The second Fᵉ level of three bosons on a centre of charge 18, by projecting the repulsion

Three identical spinless bosons of unit mass and charge −1 move around a fixed charge Z = 18. In the continuum and in atomic units, H = Σᵢ(pᵢ²/2 − 18/rᵢ) + Σᵢ<ⱼ 1/rᵢⱼ. The sector Fᵉ has L = 3 and even parity, with multiplets at E₁ ≤ E₂ ≤ …. Enclose E₂.

Bounds and ranges are rounded outwards (lower ends down, upper ends up), with the blocks' levels rounded down. The shares kept and each step's gap come from the printed numbers.

Without repulsion the orbitals lie at −162/n², and Fᵉ begins with 1s2p4f at −212.625; 1s2p5f at −208.98; 1s2p6f at −207. So E₂ ≥ −208.98. As Z → ∞ the second level becomes 1s2p5f. The hydrogenic Slater integrals of 1s2p5f, in units of Z, are F⁰ = 59/243, G¹ = 112/2187 for 1s2p; F⁰ = 0.04000, G³ = 1.160×10⁻⁵ for 1s5f; F⁰ = 0.03985, F² = 0.004775, G² = 0.001879, G⁴ = 0.001238 for 2p5f.

For a projector P on pair functions, Cauchy–Schwarz gives 1/r₁₂ ≥ P(P r₁₂ P)⁻¹P (Bazley). With a single function this replaces ⟨1/r₁₂⟩ by 1/⟨r₁₂⟩. At Z = 18 the three pairs of 1s2p5f Fᵉ are:
pair | number | ⟨1/r₁₂⟩ | ⟨r₁₂⟩ | share kept
1s2p P° | 1 | F⁰ + G¹/3 = 4.678 | 0.2838 | 75%
1s5f F° | 1 | F⁰ + G³/7 = 0.7200 | 1.752 | 79%
2p5f Fᵉ | 1 | F⁰ − F²/5 − 3G²/35 + G⁴/21 = 0.6983 | 1.776 | 81%
Summed over pairs, that keeps 4.66 of a repulsion of 6.10.

Let P cover all pairs from 1s, 2p, 4f–5f, so that a boson outside this set feels no repulsion. Lower all omitted orbitals of each l to the first of them, written for instance ≥6f (Fox). This comparison Hamiltonian splits into blocks. The inner block, with all three in the set, has three states, starting at −207.089 and −204.227. The others have infinitely degenerate levels. Here are the lowest few, one for each symmetry of the core, which is named by its largest component:
1s2p P° + ≥6f: −198.977 − 162/36 ≥ −203.477
1s + ≥3d, ≥3d: −162.000 − 162/9 − 162/9 ≥ −198.000
1s4f F° + ≥3p: −171.087 − 162/9 ≥ −189.087
No such block undercuts −204.227, so E₂ ≥ −204.227.

Next we add hydrogenic shells or compact orbitals r^(l+j) exp(−14.4r), j = 0, 1, …, whose one-boson levels are also replaced by lower bounds. Compact (1,1) means one s and one p in all. At each step E₂ lies above the lesser of the two block columns, and below full CI in the same orbitals, all verified in interval arithmetic. Gaps are relative to 5.868, the best CI energy's rise above −208.98, and times leave out the integrals and the other moves.
step | added | states | inner block's second level | lowest other block | CI | gap | seconds | other moves tried, and their gaps
1 | 1s, 2p, 4f–5f | 3 | −204.227 | P° + ≥6f at −203.477 | −202.794 | 24% | 0.04 | –
2 | compact (1,1) | 10 | −203.602 | P° + ≥6f at −202.850 | −202.902 | 12% | 0.01 | 3p, 6f: 17%
3 | compact (2,2,1) | 58 | −203.400 | P° + ≥6f at −202.648 | −202.944 | 7.8% | 0.02 | 3p, 6f: 8.1%
4 | 3p, 6f | 119 | −203.352 | P° + ≥7f at −201.450 | −203.078 | 4.7% | 0.02 | compact (3,3,2,1): 6.4%
5 | compact (3,3,2,1) | 360 | −203.290 | P° + ≥7f at −201.400 | −203.083 | 3.5% | 0.1 | 4p, 7f: 4.2%
6 | compact (5,4,3,2) | 835 | −203.245 | P° + ≥7f at −201.370 | −203.088 | 2.7% | 0.1 | 4p, 7f: 3.1%
7 | compact (7,6,5,4,3) | 4100 | −203.188 | P° + ≥7f at −201.340 | −203.101 | 1.5% | 0.3 | 4p, 7f: 2.3%
8 | 4p, 7f | 5124 | −203.182 | P° + ≥8f at −200.565 | −203.108 | 1.3% | 0.4 | –
9 | 5p, 8f | 6279 | −203.179 | P° + ≥9f at −200.033 | −203.110 | 1.2% | 0.5 | –
10 | 6p, 9f | 7565 | −203.178 | P° + ≥10f at −199.653 | −203.112 | 1.1% | 0.6 | –
Thus −203.178 ≤ E₂ ≤ −203.112, from step 10.

These diagnostics are uncertified, and use unrounded values. The last CI state's repulsion of 5.64 comes mainly from the pair symmetries below. The fourth column is the share that the projection misses in each step's own CI state. The last is how far the second inner level, whichever state that then is, falls if this symmetry's repulsion is dropped.
symmetry | pairs | repulsion | missed at steps 1–10 | fall
P° | 1.00 | 4.37 | 25%, 7.1%, 3.8%, 3.7%, 2.6%, 1.9%, 1.2%, 1.2%, 1.2%, 1.2% | 4.47
F° | 1.00 | 0.645 | 18%, 18%, 18%, 7.2%, 3.9%, 1.9%, 0.36%, 0.21%, 0.16%, 0.14% | 0.661
Fᵉ | 1.00 | 0.626 | 17%, 17%, 17%, 6.8%, 4.7%, 2.9%, 0.73%, 0.58%, 0.53%, 0.51% | 0.638
In all 0.058 is missed, 93% of it in P° pairs, against a last gap of 0.066. Traces aside, the CI state (in brackets, the inner block's) has 1.000 (1.000) s, 1.000 (1.000) p and 1.000 (1.000) f bosons, and in unscreened orbitals it includes 91.1% (91.5%) 1s2p5f, 5.8% (5.4%) 1s2p6f, 1.9% (1.9%) 1s2p4f and 0.43% (0.39%) 1s2p7f.

A core with L = 0 and even parity can't couple with a free boson to Fᵉ. The Fᵉ continuum starts at the lowest P° level of two bosons, which a separate calculation puts in [−197.979, −197.977]. So E₂ is bound by 5.133 to 5.201. Step 10's other eigenvalues put E₁ in [−206.076, −206.010]. With the inner block's next level in place of its second, the lower bound on E₃ first clears −203.112 at step 2, with −202.850, and reaches −201.608 at step 10, which proves E₃ − E₂ ≥ 1.504.

Beyond first order, Δ = E₂ + (129/200)Z² − 0.33866Z lies in [−0.294, −0.227]. Projection and CI at other charges give:
Z = 6 (1s, 2p–3p, 3d, 4f–8f + 25 compact): E₂ in [−21.429, −21.416], Δ in [−0.241, −0.227]
Z = 10 (1s, 2p–4p, 4f–8f + 25 compact): E₂ in [−61.372, −61.341], Δ in [−0.259, −0.227]